Covering a molecule with small reduced density matrices: 6 electrons in 6 orbitals of ketene with its C1–H4 and C1–H5 bonds stretched to 1.25 Å

Ketene (C₂H₂O, SMILES C=C=O, with its heavy atoms numbered from the left), with its C1–H4 and C1–H5 bonds stretched from 1.07 to 1.25 Å. Bond lengths in Å: C1–C2 1.29; C2–O 1.16. We keep 6 electrons in 6 delocalized RHF/def2-SVP orbitals, named by their main parts, and freeze the other 16. Filled in the mean field: 1 = σ(C1–H4) + σ(C1–H5), 2 = σ(C1–H4) − σ(C1–H5), 3 = π(C1–C2). Empty: 4 = π*(C1–C2–O), 5 = σ*(C1–H4) + σ*(C1–H5), 6 = σ*(C1–H4) − σ*(C1–H5).

H = Σ h_pq E_pq + ½ Σ (pq|rs)(E_pq E_rs − δ_qr E_ps), where E_pq = a_p†a_q + b_p†b_q, and a and b annihilate up and down electrons. Our bounds are for this finite model, defined by these rounded integrals, with h_pq = h_qp, (pq|rs) = (qp|rs) = (rs|pq) and all others zero. All energies are in millihartree.
h11 = −2864, h22 = −2645, h33 = −2429, h44 = −1833, h55 = −2082, h66 = −2069, h15 = −364, h26 = −328, h34 = −340
(11|11) = 552, (11|22) = 483, (11|33) = 392, (11|44) = 346, (11|55) = 516, (11|66) = 487, (22|22) = 476, (22|33) = 389, (22|44) = 346, (22|55) = 461, (22|66) = 482, (33|33) = 478, (33|44) = 450, (33|55) = 368, (33|66) = 402, (44|44) = 500, (44|55) = 326, (44|66) = 354, (55|55) = 517, (55|66) = 483, (66|66) = 522
(12|12) = 128, (13|13) = 30, (14|14) = 26, (15|15) = 112, (16|16) = 50, (23|23) = 14, (24|24) = 7, (25|25) = 67, (26|26) = 110, (34|34) = 117, (35|35) = 18, (36|36) = 11, (45|45) = 19, (46|46) = 7, (56|56) = 118
(11|15) = 87, (11|26) = 38, (11|34) = 103, (22|15) = 39, (22|26) = 45, (22|34) = 72, (33|15) = 83, (33|26) = 96, (33|34) = 23, (44|15) = 73, (44|26) = 82, (44|34) = −43, (55|15) = 61, (55|26) = 13, (55|34) = 96, (66|15) = 45, (66|26) = 57, (66|34) = 86
(12|16) = −26, (12|25) = −54, (12|56) = 111, (13|14) = 27, (13|35) = 21, (13|45) = 21, (14|35) = 19, (14|45) = 21, (15|26) = 82, (15|34) = 43, (16|25) = 53, (16|56) = −42, (23|24) = 8, (23|36) = 10, (23|46) = 7, (24|36) = 6, (24|46) = 6, (25|56) = −66, (26|34) = 24, (35|45) = 18, (36|46) = 8

We want to raise a lower bound on the energy E of the lowest singlet by treating small clusters of orbitals exactly. Which clusters should they be, and how much does it matter that they agree where they overlap? The variational 2-RDM (two-electron reduced density matrix) lower bound, or bootstrap, is a semidefinite program. Its unknowns are the one- and two-body moments (expectation values), and it minimizes ⟨H⟩ under conditions that the true state meets. The moments that it finds, the minimizer, need not be those of any state. They can be taken real, and averaged over spin rotations and the changes of orbitals' signs that leave H unchanged. We start with the sum rules ⟨N⟩ = 6, ⟨E_pq N⟩ = 6⟨E_pq⟩ and ⟨S²⟩ = 0, and with ⟨O†O⟩ ≥ 0 for every O that removes two electrons (the P condition), adds two (Q) or moves one (G). At each step we try several further conditions, and keep the cheapest that gains at least nine tenths as much as the best.

For orbital 1, say, α1 = a1†a1, β1 = b1†b1, α1′ = 1 − α1, n1 = E11, m1 = 2 − n1, S1 is its spin, and z1 and s1 project on zero and single occupation. A configuration lists the number of electrons in each orbital. The upper bound comes from a truncated configuration-interaction (CI) trial state, here multireference CISD (up to two electrons moved from 222000 or 220200), at −9714.495. Its main configurations, with their weights rounded down, are 222000 95.5%, 220200 1.6%, 112011 0.97%, 202002 0.54%, 022020 0.51%, 121110 0.29%. We build several such states with the help of full CI, which is affordable here, and pick one with a small error. Full CI also guides the search, by showing how much is left to gain. Numbers are computed in floating point unless they are called proved. Proved bounds are rounded outwards. Unproved energies and gains can be off by 1 in their last digit, as we round them so that they add up. Working uses the printed numbers, an expectation value given without working uses the unrounded moments, and a 0 may be a small number rounded.

Step 1. P, Q and G give −9720.004, which leaves a gap of 5.509. We show a few of the moments, rounded, in units of 10⁻⁴. We mostly pick ones that differ a lot from the trial state's, or that a test below depends on.
moment | meaning | trial state | minimizer
m2 | holes in orbital 2 | 272 | 286
z2 | orbital 2 empty | 82 | 120
m1m2 | holes in orbital 1 times holes in orbital 2 | 100 | 182
n4n5 | electrons in π*(C1–C2–O) times electrons in orbital 5 | 40 | 162
S2·S3 | spin correlation of orbital 2 and π(C1–C2) | −6 | 25
E62² | a pair from orbital 2 to orbital 6 | −1471 | −1819
E41E53 | electrons from orbital 1 to π*(C1–C2–O) and from π(C1–C2) to orbital 5 | −336 | −726
Against the trial state, the minimizer changes the terms of H that move no electrons by +6.99. Among the others, it saves most on moving a pair from orbital 2 to orbital 6 (−3.83), then two electrons from orbital 1 and π(C1–C2) to π*(C1–C2–O) and orbital 5 (−3.73), then a pair from orbital 1 to orbital 5 (−1.36).
With K = n4 + n5 + n6 electrons excited, ⟨K(K − 1)⟩/⟨K⟩ would be 1 for double excitations alone. It is 1.04 in the trial state and 1.57 in the minimizer, whose excitations come in larger bunches.

Erdahl's T1 condition is ⟨O†O + OO†⟩ ≥ 0 for any sum O of products of three annihilators. The three-body terms cancel. T2 is like T1, but for products of a creator followed by two annihilators. The negative eigenvalues of the whole T1 matrix, over spin orbitals, add up to −1345 in those units, with most weight on products of the orbitals 256 (12%), 134 (12%), 235 (6%) and 346 (5%). Those of T2 add up to −5534, led by 5†34 (4%), 4†34 (3%), 1†25 (3%) and 3†34 (3%).

To find the numbered tests, we scan thousands of simple inequalities at the minimizer, and pick a few that it breaks, favouring short ones with a large estimated gain.

(1) This tests the amplitude for moving two electrons from orbitals 2 and 5 to orbitals 1 and 6 with the T2 operators u = b2†a2b6 and v = b1†a2b5, writing (u,v) for ⟨u†v + vu†⟩.
(u,u) = ⟨α2β2′β6 + α2′β2β6′⟩ = ⟨α2′ − α2′β2′ − α2′β6 + β2′β6⟩ = 143 − 120 − 107 + 116 = 32
(v,v) = ⟨β1′α2β5 + β1α2′β5′⟩ = ⟨α2′ − β1′α2′ + β1′β5 − α2′β5⟩ = 143 − 65 + 113 − 73 = 118
(u,v) = ⟨−b1†b6†b5b2⟩ = 94
For O = 3u − 2v, (O,O) = 9(32) + 4(118) − 12(94) = −368, which is impossible. The trial state gives 70.

(2) X = β1′ + β2′ − α2′ takes integer values, so X(X − 1) ≥ 0.
⟨½X(X − 1)⟩ = ⟨α2′ − β1′α2′ + β1′β2′ − α2′β2′⟩ = 143 − 65 + 26 − 120 = −16, which is impossible. The trial state gives 5.8.

We can ask that a few orbitals have a positive reduced density matrix, with only the electron numbers and spins that the other orbitals can complete. Its higher moments are new unknowns, shared with any other condition on those orbitals.
A condition's cost is its number of Lagrange multipliers: one for an equation or inequality, and r(r + 1)/2 for each spin block with r rows, which makes 2034 for P, Q and G. Its least eigenvalue is that of its matrix at the current minimizer, in the moments' units, with a row for each distinct product of operators. Its gain is the rise in the bound when we add it and solve again. A density matrix has a row for each allowed state. Higher moments are chosen to make the least eigenvalue as large as possible, even where kept conditions share them.
We rank the small sets of orbitals by an estimate of their gain, and try the leading ones and a few others. Once we have kept two sets of four orbitals, we rank only sets of three, and try a set of four only if a test points to it or it was a runner-up in the last step.
condition | cost | least eigenvalue | gain
density matrix of {1,2} | 15 | −3.9 | 0.232
density matrix of {1,2,3} | 105 | −1.9 | 0.354
density matrix of {1,2,6} | 105 | −2.5 | 0.616
density matrix of {1,3,4} | 105 | −1.3 | 1.231
density matrix of {1,3,5} | 105 | −0.98 | 0.186
density matrix of {1,2,5,6} | 860 | −1.1 | 2.008
density matrix of {2,3,4,6} | 860 | −1.9 | 1.726
We keep the density matrix of {1,2,5,6}, and the gap falls to 3.501.

T2′ extends T2 by letting each of its two squares add its own single annihilators, on any of the same orbitals, to O. Braces limit O to some orbitals. Doublet or quartet limits O to that spin. An independent density matrix keeps its higher moments to itself, which matters only if it has two or more orbitals in common with another. Three-positivity is ⟨O†O⟩ ≥ 0 for every O with terms of degree one and three, with the three-body moments as new unknowns.
How much of that density matrix was needed? Each of these follows from it, and is tried in its place.
condition | cost | least eigenvalue | gain | part of its gain
T1 on {1,2,5,6} | 220 | −32 | 1.439 | 72%
quartet T2 on {1,2,5,6} | 300 | −30 | 1.252 | 62%
density matrices of {1,2,5}, {1,2,6}, {1,5,6} and {2,5,6} | 420 | −2.5 | 1.091 | 54%
independent density matrices of {1,2,5}, {1,2,6}, {1,5,6} and {2,5,6} | 420 | – | 1.052 | 52%
T2′ on {1,2,5,6} | 2928 | −65 | 1.781 | 89%
T1 on {1,2,5,6} plus T2′ on {1,2,5,6} | 3148 | – | 1.787 | 89%
three-positivity on {1,2,5,6} | 5732 | −62 | 1.975 | 98%

Step 2.
moment | meaning | trial state | minimizer
z3 | π(C1–C2) empty | 168 | 197
m1m3 | holes in orbital 1 times holes in π(C1–C2) | 39 | 116
m3n4 | holes in π(C1–C2) times electrons in π*(C1–C2–O) | 707 | 796
m3n6 | holes in π(C1–C2) times electrons in orbital 6 | 18 | 88
E51E62 | electrons from orbital 1 to orbital 5 and from orbital 2 to orbital 6 | −1246 | −1369
⟨K(K − 1)⟩/⟨K⟩ is 1.37, against 1.04 in the trial state.

(3) This tests the amplitude for moving two electrons from orbital 1 and π*(C1–C2–O) to π(C1–C2) and orbital 5 with the T2 operators u = a1†a3a4, v = b5†a4b4 and w = b3†b1a4.
(u,u) = ⟨α1′α3α4 + α1α3′α4′⟩ = ⟨α3′ − α1′α3′ + α1′α4 − α3′α4⟩ = 204 − 24 + 26 − 202 = 4
(v,v) = ⟨α4β4β5′ + α4′β4′β5⟩ = ⟨β5 + α4β4 − α4β5 − β4β5⟩ = 159 + 192 − 33 − 22 = 296
(w,w) = ⟨β1β3′α4 + β1′β3α4′⟩ = ⟨β1′ − β1′β3′ − β1′α4 + β3′α4⟩ = 143 − 24 − 32 + 196 = 283
(u,v) = ⟨−a3†b5†b4a1⟩ = 70
(u,w) = ⟨a3†b3†b1a1⟩ = 38
(v,w) = ⟨−b1†b5†b4b3⟩ = 9
For O = 9u − 2v − w, (O,O) = 81(4) + 4(296) + 283 − 36(70) − 18(38) + 4(9) = −1377, which is impossible. The trial state gives 402.

(4) W = S1·S3 − 2 S3·S5 vanishes unless π(C1–C2) has an unpaired electron. If only orbital 1 has one too, W ≥ −¾, and if only 5 has, W ≥ −½. If both have, W is −¼ in the quartet and ¼ ± ½√7 in the doublets. So, rounding down, W ≥ −(9/8) s3.
⟨(9/8) s3 + S1·S3 − 2 S3·S5⟩ = (9/8)(15) + (−15) − 2(13) ≈ −24.1, which is impossible. The trial state gives 15.9.

condition | cost | least eigenvalue | gain if independent | gain
density matrix of {1,2,4} | 105 | −0.53 | 0.037 | 0.037
density matrix of {1,3,4} | 105 | −1.1 | – | 0.919
density matrix of {1,3,5} | 105 | −1.2 | 0.065 | 0.065
density matrix of {3,4,5} | 105 | −1.4 | – | 0.373
density matrix of {3,5,6} | 105 | −1.1 | 0.059 | 0.059
density matrix of {1,3,4,5} | 860 | −1.1 | 2.274 | 2.274
density matrix of {2,3,4,6} | 860 | −1.2 | 1.192 | 1.220
We keep the density matrix of {1,3,4,5}, and the gap falls to 1.227.

Step 3.
moment | meaning | trial state | minimizer
m2n4 | holes in orbital 2 times electrons in π*(C1–C2–O) | 18 | 243
n4n6 | electrons in π*(C1–C2–O) times electrons in orbital 6 | 17 | 241
n5n6 | electrons in orbital 5 times electrons in orbital 6 | 100 | 110
E62² | a pair from orbital 2 to orbital 6 | −1471 | −1548
E51E62 | electrons from orbital 1 to orbital 5 and from orbital 2 to orbital 6 | −1246 | −1318
⟨K(K − 1)⟩/⟨K⟩ is 1.51, against 1.04 in the trial state.

The negative eigenvalues of T1 add up to −441, led by 136 (20%), 245 (20%), 336 (7%) and 234 (6%). Those of T2 add up to −1984, led by 4†36 (7%), 4†34 (6%), 6†45 (5%) and 5†36 (5%).

(5) This tests the amplitude for moving a pair from orbital 5 to orbital 6 with the T2 operators u = b6†a4a5 and v = b5†a4a6.
(u,u) = ⟨α4α5β6′ + α4′α5′β6⟩ = ⟨β6 + α4α5 − α4β6 − α5β6⟩ = 127 + 2 − 63 − 53 = 13
(v,v) = ⟨α4β5′α6 + α4′β5α6′⟩ = ⟨β5 − α4β5 + α4α6 − β5α6⟩ = 154 − 17 + 57 − 53 = 141
(u,v) = ⟨−a6†b6†b5a5⟩ = −62
For O = 2u + v, (O,O) = 4(13) + 141 + 4(−62) = −55, which is impossible. The trial state gives 107.

condition | cost | least eigenvalue | gain if independent | gain
density matrix of {1,4,6} | 105 | 0.22 | 0.000 | 0.000
density matrix of {2,3,4} | 105 | −3.9 | 0.071 | 0.080
density matrix of {3,4,6} | 105 | −4.2 | 0.058 | 0.064
density matrix of {4,5,6} | 105 | −0.92 | 0.019 | 0.023
density matrix of {2,3,4,6} | 860 | −2.9 | 0.304 | 0.306
We keep the density matrix of {2,3,4,6}, and the gap falls to 0.921.

In one more step we solve with 3 conditions, but find none that narrows the gap, so we stop.

These three additions cost 2580. Leaving out each addition in turn would lose 1.725, 1.360 and 0.306. For comparison, P, Q and G would leave 3.621 with the density matrices of all triples at a cost of 2100, or 1.352 with all of T1 at a cost of 2695, or 0.772 with all of T2′ at a cost of 30201.

For the conditions that we kept, the Lagrange multipliers write H as a constant plus terms with nonnegative expectation values (a sum-of-squares certificate, too long to print). Rounding them and the trial state, checking in exact arithmetic and rounding the result outwards proves −9715.417 ≤ E ≤ −9714.495.
Evaluating the certificate in the trial state shows where the remaining gap is, rounded so as to add up: 0.063 in P, 0.076 in Q, 0.552 in G, 0.120 in the density matrix of {1,2,5,6}, 0.060 in the density matrix of {1,3,4,5} and 0.050 in the density matrix of {2,3,4,6}. Full CI gives −9715.200, so 0.705 of the gap is the trial state's own error.